Weighted Anderson clusters for a spin-(½, ½, ½, 5/2) Heisenberg strip with four sites, one square and two pentagons per cell

Each cell n ∈ ℤ has spins aₙ, bₙ, cₙ and dₙ of lengths ½, ½, ½ and 5/2 (ħ = 1), and

H = Σₙ [−aₙ·bₙ + aₙ·dₙ + bₙ·cₙ + bₙ·aₙ₊₁ + cₙ·dₙ − dₙ·bₙ₊₁].

Bound the ground-state energy per cell, e, by sharing each coupling among its copies in a finite cluster, equally and then optimally.

Gaps come from the printed, rounded bounds.

If the translates of K add up to H, then e is at least K's lowest level. All bounds are verified and rounded outwards. On the consecutive sites d₁, a₂, b₂, c₂, d₂, a₃ (written d₁…a₃), equal shares give

K = −a₂·b₂ + a₂·d₂ + b₂·c₂ + b₂·a₃ + c₂·d₂ − d₁·b₂.

The lowest sectors of K begin at −5.177 for total spin 1 (14 multiplets), −5.192 for 2 (16), −5.210 for 3 (16) and −5.2253 for 4 (15). So e ≥ −5.226.

On b₁…d₂, equal shares give

K = −a₂·b₂ + a₂·d₂ + (1/2) (b₁·c₁ + b₂·c₂ + c₁·d₁ + c₂·d₂) + b₁·a₂ − d₁·b₂.

The lowest sectors of K begin at −4.998 for total spin 3/2 (30 multiplets), −5.026 for 5/2 (32), −5.043 for 7/2 (31) and −5.045 for 9/2 (26). So e ≥ −5.045.

The lowest multiplet has ⟨b₁·c₁⟩ = −0.30 and ⟨b₂·c₂⟩ = −0.22; ⟨c₁·d₁⟩ = −1.66 and ⟨c₂·d₂⟩ = −1.72. To first order, moving part of a positive coupling to a copy with a higher mean raises the level. Optimizing and rounding gives

K = −a₂·b₂ + a₂·d₂ + 0.4 b₁·c₁ + 0.6 b₂·c₂ + b₁·a₂ + 0.6 c₁·d₁ + 0.4 c₂·d₂ − d₁·b₂.

The lowest sectors of K begin at −4.989 for total spin 3/2, −5.013 for 5/2, −5.032 for 7/2 and −5.0384 for 9/2. So e ≥ −5.039.

Matrix-product states of bond dimension χ give e ≤ −4.685 (χ = 2), −4.917 (χ = 4), −4.938 (χ = 8) and −4.939 (χ = 16 to 48). For 9 of the 15 clusters tried, picked by their results, the table has the lower bound with equal shares, that level's total spin, and the bound with optimized shares. A gap is the distance to −4.939 as a fraction of |e| ≈ 4.939.

cluster | spins | states | equal shares | total spin | gap | optimized | gap | time
d₁…a₃ | 6 | 576 | −5.226 | 4 | 5.8% | −5.226 | 5.8% | 0.02 s
a₁…c₂ | 7 | 384 | −5.642 | 3/2 | 14% | −5.453 | 10% | 0.07 s
b₁…d₂ | 7 | 1152 | −5.045 | 9/2 | 2.1% | −5.039 | 2.0% | 0.1 s
c₁…a₃ | 7 | 1152 | −5.230 | 7/2 | 5.9% | −5.222 | 5.7% | 0.06 s
d₁…b₃ | 7 | 1152 | −5.219 | 7/2 | 5.7% | −5.200 | 5.3% | 0.08 s
a₁…d₂ | 8 | 2304 | −5.090 | 4 | 3.1% | −5.033 | 1.9% | 0.2 s
b₁…b₃ | 9 | 4608 | −5.124 | 7/2 | 3.7% | −5.007 | 1.4% | 0.4 s
a₁…b₃ | 10 | 9216 | −5.086 | 4 | 3.0% | −5.002 | 1.3% | 0.8 s
a₁…c₃ | 11 | 18432 | −5.208 | ½ | 5.4% | −5.002 | 1.3% | 3 s

So −5.002 ≤ e ≤ −4.939. The lower bound comes from the row a₁…b₃, by a separate certificate that is not printed. The cluster a₁…c₂, which cuts b₀·a₁, d₀·b₁ on the left and a₂·d₂, b₂·a₃, c₂·d₂ on the right, leaves an optimized gap of 0.514, which is 5.1 times the 0.100 of b₁…d₂, which cuts a₁·b₁, a₁·d₁, d₀·b₁ on the left and b₂·a₃, d₂·b₃ on the right. On a₁…d₂ optimizing gains 0.057. With the rest kept equal, reweighting aₙ·bₙ alone recovers 8% of the unrounded gain; aₙ·dₙ, bₙ·cₙ and cₙ·dₙ alone, 72% (separate gains need not add up).

On a₁…b₃, the rounded shares below, listed from left to right, prove e ≥ −5.004. This cluster's −5.002 in the table above uses the shares before rounding. At the optimum, some state of the lowest level gives all copies of a term one mean. The means are uncertified.

term | copies' means at equal shares | new shares | common mean at the optimum | trial state
aₙ·bₙ | −0.09, −0.07, 0.01 | −0.06, −0.89, −0.05 | −0.060 | −0.107
aₙ·dₙ | −1.72, −1.64 | 0.01, 0.99 | −1.628 | −1.676
bₙ·cₙ | −0.26, −0.18 | 0.22, 0.78 | −0.230 | −0.250
bₙ·aₙ₊₁ | −0.32, −0.46 | 0.96, 0.04 | −0.327 | −0.261
cₙ·dₙ | −1.67, −1.69 | 0.21, 0.79 | −1.673 | −1.687
dₙ·bₙ₊₁ | 1.13, 1.20 | −0.32, −0.68 | 1.203 | 1.173

With coupling J on aₙ·bₙ and dₙ·bₙ₊₁, the cluster b₁…d₂ has these rounded best shares. The upper bounds use χ ≤ 16.

J | equal-share bound | shares of bₙ·cₙ | cₙ·dₙ | e ≥ | e ≤
−0.25 | −4.224 | 0.44, 0.56 | 0.46, 0.54 | −4.224 | −4.185
−0.5 | −4.490 | 0.4, 0.6 | 0.5, 0.5 | −4.488 | −4.425
−1.5 | −5.718 | 0.35, 0.65 | 0.65, 0.35 | −5.706 | −5.602
−2 | −6.444 | 0.5, 0.5 | 0.8, 0.2 | −6.436 | −6.318